29 free fermions in a floor plan of eleven rectangles

· A B · ·
· C D E ·
F G H I J
· · K · ·

The lettered columns are 1, 2, 2, 1 and 3 wide, and the rows, from the top, 2, 2, 2 and 2 high. Spinless fermions fill the lowest 29 levels λₙ of the continuum −∇² in their union, which has hard walls. Bound each level and the total energy. Do these levels obey Pólya's conjecture?

Bounds are rounded outwards (lower ones down, upper ones up), and the levels' ratios to Pólya's bound are rounded down. Gaps and percentages come from the printed bounds.

With area 40, the Li–Yau bound on the sum is 2π×29²/40 ≥ 132.1. Cutting the region into rectangles, and freeing each side that isn't entirely wall, lowers every level. A rectangle's levels are π² times the sum of (half-waves/length)² along x and y:

piece | size | hard on | levels/π²
ABCD | 4×4 | left, top | (1/8)² + (1/8)² = 1/32; (1/8)² + (3/8)² = 5/32; (3/8)² + (1/8)² = 5/32; (3/8)² + (3/8)² = 9/32; (1/8)² + (5/8)² = 13/32; (5/8)² + (1/8)² = 13/32; (3/8)² + (5/8)² = 17/32; (5/8)² + (3/8)² = 17/32; (1/8)² + (7/8)² = 25/32; (5/8)² + (5/8)² = 25/32; (7/8)² + (1/8)² = 25/32; (3/8)² + (7/8)² = 29/32; (7/8)² + (3/8)² = 29/32; too high: (5/8)² + (7/8)² = 37/32
E | 1×2 | right, top | (1/2)² + (1/4)² = 5/16; (1/2)² + (3/4)² = 13/16; too high: (1/2)² + (5/4)² = 29/16
FG | 3×2 | left, bottom | (1/6)² + (1/4)² = 13/144; (1/2)² + (1/4)² = 5/16; (1/6)² + (3/4)² = 85/144; (5/6)² + (1/4)² = 109/144; (1/2)² + (3/4)² = 13/16; too high: (5/6)² + (3/4)² = 181/144
HI | 3×2 | no side | 0 + 0 = 0; (1/3)² + 0 = 1/9; 0 + (1/2)² = 1/4; (1/3)² + (1/2)² = 13/36; (2/3)² + 0 = 4/9; (2/3)² + (1/2)² = 25/36; too high: 0 + 1 = 1
J | 3×2 | right, bottom, top | (1/6)² + (1/2)² = 5/18; (1/2)² + (1/2)² = 1/2; too high: (5/6)² + (1/2)² = 17/18
K | 2×2 | left, right, bottom | (1/2)² + (1/4)² = 5/16; (1/2)² + (3/4)² = 13/16; too high: 1 + (1/4)² = 17/16

Hard partitions raise every level:

piece | size | levels/π²
ABCDGH | 4×6 | (1/4)² + (1/6)² = 13/144; (1/4)² + (1/3)² = 25/144; (1/2)² + (1/6)² = 5/18; (1/4)² + (1/2)² = 5/16; (1/2)² + (1/3)² = 13/36; (1/2)² + (1/2)² = 1/2; (1/4)² + (2/3)² = 73/144; (3/4)² + (1/6)² = 85/144; (3/4)² + (1/3)² = 97/144; (1/2)² + (2/3)² = 25/36; (1/4)² + (5/6)² = 109/144; (3/4)² + (1/2)² = 13/16; (1/2)² + (5/6)² = 17/18; (3/4)² + (2/3)² = 145/144; 1 + (1/6)² = 37/36; (1/4)² + 1 = 17/16; 1 + (1/3)² = 10/9; (1/2)² + 1 = 5/4; 1 + (1/2)² = 5/4; too high: (3/4)² + (5/6)² = 181/144
E, F | 1×2 | 1 + (1/2)² = 5/4; too high: 1 + 1 = 2
IJ | 4×2 | (1/4)² + (1/2)² = 5/16; (1/2)² + (1/2)² = 1/2; (3/4)² + (1/2)² = 13/16; (1/4)² + 1 = 17/16; (1/2)² + 1 = 5/4; 1 + (1/2)² = 5/4; too high: (3/4)² + 1 = 25/16
K | 2×2 | (1/2)² + (1/2)² = 1/2; (1/2)² + 1 = 5/4; 1 + (1/2)² = 5/4; too high: 1 + 1 = 2

Crouzeix–Raviart levels μₙ on triangles of diameter at most h give 1/λₙ ≤ 1/μₙ + (0.1893h)² (Liu). This proves λ₃₃ ≥ 13, which lets the Lehmann–Goerisch method turn 32 piecewise polynomial Ritz functions into lower bounds. Level by level, there are four lower bounds and two upper ones:

n | ≥ cut | ≥ enclosing 9×8 box | ≥ Liu | ≥ Lehmann | ≤ Ritz | ≤ partitioned
1 | 0 | 0.27 | 0.68 | 0.68545 | 0.68546 | 0.90
2 | 0.30 | 0.64 | 1.41 | 1.41794 | 1.41795 | 1.72
3 | 0.89 | 0.73 | 1.84 | 1.86327 | 1.86329 | 2.75
4 | 1.09 | 1.10 | 2.43 | 2.45190 | 2.45191 | 3.09
5 | 1.54 | 1.25 | 2.81 | 2.83892 | 2.83893 | 3.09
6 | 1.54 | 1.50 | 3.05 | 3.07139 | 3.07140 | 3.57
7 | 2.46 | 1.71 | 3.44 | 3.46239 | 3.46240 | 4.94
8 | 2.74 | 1.87 | 3.73 | 3.76084 | 3.76085 | 4.94
9 | 2.77 | 2.10 | 4.06 | 4.09591 | 4.09593 | 4.94
10 | 3.08 | 2.48 | 4.75 | 4.79645 | 4.79646 | 5.01
11 | 3.08 | 2.56 | 4.98 | 5.02713 | 5.02714 | 5.83
12 | 3.08 | 2.58 | 5.03 | 5.08783 | 5.08786 | 6.65
13 | 3.56 | 2.95 | 5.85 | 5.92060 | 5.92064 | 6.86
14 | 4.00 | 3.20 | 6.10 | 6.16800 | 6.16802 | 7.48
15 | 4.00 | 3.33 | 6.51 | 6.59305 | 6.59308 | 8.02
16 | 4.38 | 3.56 | 6.98 | 7.06911 | 7.06916 | 8.02
17 | 4.93 | 3.66 | 7.35 | 7.45338 | 7.45343 | 9.33
18 | 5.24 | 3.97 | 7.69 | 7.81249 | 7.81263 | 9.94
19 | 5.24 | 4.34 | 7.93 | 8.04237 | 8.04247 | 10.15
20 | 5.82 | 4.41 | 8.20 | 8.32247 | 8.32258 | 10.49
21 | 6.85 | 4.43 | 9.08 | 9.22660 | 9.22692 | 10.49
22 | 7.47 | 4.54 | 9.51 | 9.66071 | 9.66110 | 10.97
23 | 7.71 | 4.95 | 9.79 | 9.96934 | 9.96976 | 12.34
24 | 7.71 | 5.00 | 10.01 | 10.22277 | 10.22333 | 12.34
25 | 7.71 | 5.51 | 10.31 | 10.51990 | 10.52065 | 12.34
26 | 8.01 | 5.67 | 10.52 | 10.69322 | 10.69378 | 12.34
27 | 8.01 | 5.77 | 10.75 | 10.96285 | 10.96393 | 12.34
28 | 8.01 | 5.80 | 11.03 | 11.24262 | 11.24388 | 12.34
29 | 8.94 | 6.03 | 11.38 | 11.59438 | 11.59706 | 12.34

Below, bracketing sums the cut and partitioned columns, and the finer Liu row and the last row sum theirs. The other rows are separate runs. Rows with a polynomial degree use Lehmann–Goerisch and Ritz, on meshes that are plain or graded towards the re-entrant corners. Liu's totals are compared with the last upper bound.

method | size | total ≥ | total ≤ | gap/upper | time
bracketing | 6 and 5 pieces | 130 | 226 | 42% | –
Liu, h = 0.71 | 552 edges | 156.1 | – | 18% | 90 ms
Liu, h = 0.18 | 9264 edges | 187.2 | – | 1.5% | 1.8 s
degree 2 | 161 functions | no bound, as Ritz value 32 is 14.01 | 202.8 | – | 10 ms
degree 3 | 388 functions | 182.7 | 191.4 | 4.5% | 50 ms
degree 3, graded | 898 functions | 185.9 | 190.9 | 2.6% | 90 ms
degree 5, graded | 4036 functions | 190.0332 | 190.0420 | 0.0046% | 0.5 s

Pólya's λₙ ≥ 4πn/40 holds for all 29: in order, the levels are at least 2.18, 2.25, 1.97, 1.95, 1.80, 1.62, 1.57, 1.49, 1.44, 1.52, 1.45, 1.34, 1.44, 1.40, 1.39, 1.40, 1.39, 1.38, 1.34, 1.32, 1.39, 1.39, 1.37, 1.35, 1.33, 1.30, 1.29, 1.27, 1.27 times as high. Summed, it would give 136.6, or 72% of the last upper bound.